Glauber dynamics of the Ising model with mixed couplings on the tetragonal lattice

Every site of the tetragonal lattice (each site has 4 in-plane bonds and 2 interlayer bonds) has a spin + or −. A configuration's weight has a factor 9/10 per in-plane bond with equal spins and 3 per interlayer bond with equal spins. At rate 1 each site is redrawn given the rest. Bound the generator's least nonzero decay rate Δ, for all large periodic systems whose sides are multiples of 6 cells.

All bounds and ranges are rounded outwards (lower limits down, upper ones up). The percentage width comes from the printed bounds.

Dobrushin's bound. A one-site difference between two coupled copies heals at rate 1. It spreads to a neighbour no faster than its influence, the total variation by which it changes that neighbour's law. So Δ ≥ 1 − Σ influence. Throughout, outside neighbours are treated as independent, even if shared or adjacent, which only adds cases. A site's law, as one neighbour (the partner) changes, with one row for each value of its odds:
other neighbours | odds +:− without the partner | P(+) if the partner is +, − | influence (decimals rounded up)
in-plane bond (largest only):
in-plane +++, interlayer ++ | 6561:1000 | 59049/69049, 729/829 | 0.0242
in-plane +++, interlayer +− | 729:1000 | 6561/16561, 81/181 | 0.0514
in-plane ++−, interlayer ++ | 81:10 | 729/829, 9/10 | 171/8290
in-plane ++−, interlayer +− | 9:10 | 81/181, 1/2 | 19/362
in-plane +−−, interlayer +− | 10:9 | 1/2, 100/181 | 19/362
in-plane +−−, interlayer −− | 10:81 | 1/10, 100/829 | 171/8290
in-plane −−−, interlayer +− | 1000:729 | 100/181, 10000/16561 | 0.0514
in-plane −−−, interlayer −− | 1000:6561 | 100/829, 10000/69049 | 0.0242
interlayer bond (largest only):
in-plane ++++, interlayer + | 19683:10000 | 59049/69049, 6561/16561 | 0.4591
in-plane +++−, interlayer + | 243:100 | 729/829, 81/181 | 0.4319
in-plane +++−, interlayer − | 27:100 | 81/181, 9/109 | 0.3650
in-plane ++−−, interlayer + | 3:1 | 9/10, 1/2 | 2/5
in-plane ++−−, interlayer − | 1:3 | 1/2, 1/10 | 2/5
in-plane +−−−, interlayer + | 100:27 | 100/109, 100/181 | 0.3650
in-plane +−−−, interlayer − | 100:243 | 100/181, 100/829 | 0.4319
in-plane −−−−, interlayer − | 10000:19683 | 10000/16561, 10000/69049 | 0.4591
With the largest influences rounded up, 1 − (4·19/362 + 2·0.4591) is about −0.13, so it fails.

Pairs. Minus the generator is a sum H of projectors hₓ = 1 − (conditional average over site x), which commute unless adjacent, so H² ≥ H + Σ{h,h′} over bonds. Also {h,h′} ≥ −c(h + h′), with c the two sites' maximal correlation given the rest. The largest distinct values:
bond | their odds without each other | joint weights | c²
in-plane | 9:10, 9:10 | [[81,100], [100,100]] | 1900²/(181·200·181·200) = 361/131044
interlayer | 19683:10000, 19683:10000 | [[387420489,65610000], [65610000,100000000]] | 0.2107
So the largest c on each bond equals the largest influence, and this gains nothing on Dobrushin.

The coefficient of h may depend on the other sites, which h leaves alone. An exact check shows {h,h′} + ah + a′h′ ≥ 0 with these a, listed by the site's odds without its partner, for partner +, −:
interlayer bond: 19683:10000 → 0.4494, 0.473; 2187:10000 → 0.3129, 0.4651; 10000:2187 → 0.4651, 0.3129; 10000:19683 → 0.473, 0.4494; 243:100 → 0.4445, 0.4285; 27:100 → 0.3507, 0.4606; 100:27 → 0.4606, 0.3507; 100:243 → 0.4285, 0.4445; 3:1 → 0.4556, 0.3889; 1:3 → 0.3889, 0.4556
in-plane bond: 6561:1000 → 0.0225, 0.0368; 729:1000 → 0.0507, 0.0523; 1000:81 → 0.0152, 0.0146; 1000:729 → 0.0523, 0.0507; 1000:6561 → 0.0368, 0.0225; 81:1000 → 0.0146, 0.0152; 81:10 → 0.021, 0.0208; 9:10 → 0.0524, 0.0527; 10:1 → 0.018, 0.0174; 10:9 → 0.0527, 0.0524; 10:81 → 0.0208, 0.021; 1:10 → 0.0174, 0.018
Over its bonds, a site's a add up, for example, to 2·0.4494 + 4·0.0225 = 0.9888 amid in-plane ++++, interlayer ++; 0.473 + 0.3129 + 4·0.0507 = 0.9887 amid in-plane ++++, interlayer +−; 0.4285 + 0.3507 + 0.0523 + 3·0.0524 = 0.9887 amid in-plane +++−, interlayer +−; 0.3889 + 0.3889 + 2·0.0527 + 2·0.0527 = 0.9886 amid in-plane ++−−, interlayer +−; 0.3507 + 0.4285 + 0.0523 + 3·0.0524 = 0.9887 amid in-plane +−−−, interlayer +−; 0.3129 + 0.473 + 4·0.0507 = 0.9887 amid in-plane −−−−, interlayer +−; 2·0.4494 + 4·0.0225 = 0.9888 amid in-plane −−−−, interlayer −−. The largest possible sum is 0.9888, so Δ ≥ 0.0112.

Clusters. A semidefinite program shares the products in H² among the bonds and the connected sets of k sites, so that each set's Σb{h,h′} + Σah is ≥ 0 for every boundary. Then Δ ≥ 1 − Σa, summed over the sets that contain a site.
k | shapes | boundary cases | Δ ≥ (each a constant) | Δ ≥ (each a depends on the neighbours) | unknowns in the latter | seconds
2 | 2 | 133 | fails (≈ −0.13) | 0.0116 | 44 | 0.07
3 | 3 | 2070 | fails (≈ −0.051) | 0.0383 | 213 | 4
Without the positive products of non-neighbours, k = 3 gives 0.0305.

Upper bound. Δ ≤ ⟨H²⟩/⟨H⟩ for any test function. Take Σεₓuₓ, with u = 1, −1 on +, − and ε changing sign across in-plane bonds only. With dₓ = hₓuₓ, the ratio is 1 + 2Σ_bonds Re(ε*ε′)⟨dd′⟩/Σ_sites |ε|²⟨d²⟩. Each average lies between its extremes over all boundary conditions of a surrounding patch:
patch | ⟨d²⟩ | ⟨dd′⟩ in-plane | ⟨dd′⟩ interlayer | Δ ≤
12 sites (0.04 s) | 0.41 to 0.724 | 0.0092 to 0.0279 | −0.271 to −0.16 | 0.508
14 sites (0.06 s) | 0.414 to 0.717 | 0.0093 to 0.0278 | −0.271 to −0.16 | 0.502
20 sites (1 s) | 0.429 to 0.699 | 0.0098 to 0.0269 | −0.265 to −0.164 | 0.475
Per cell, the last is 1 + (−4·0.0098 − 2·0.164)/(0.699). So 0.0383 ≤ Δ ≤ 0.475, a width of 92% of the upper bound.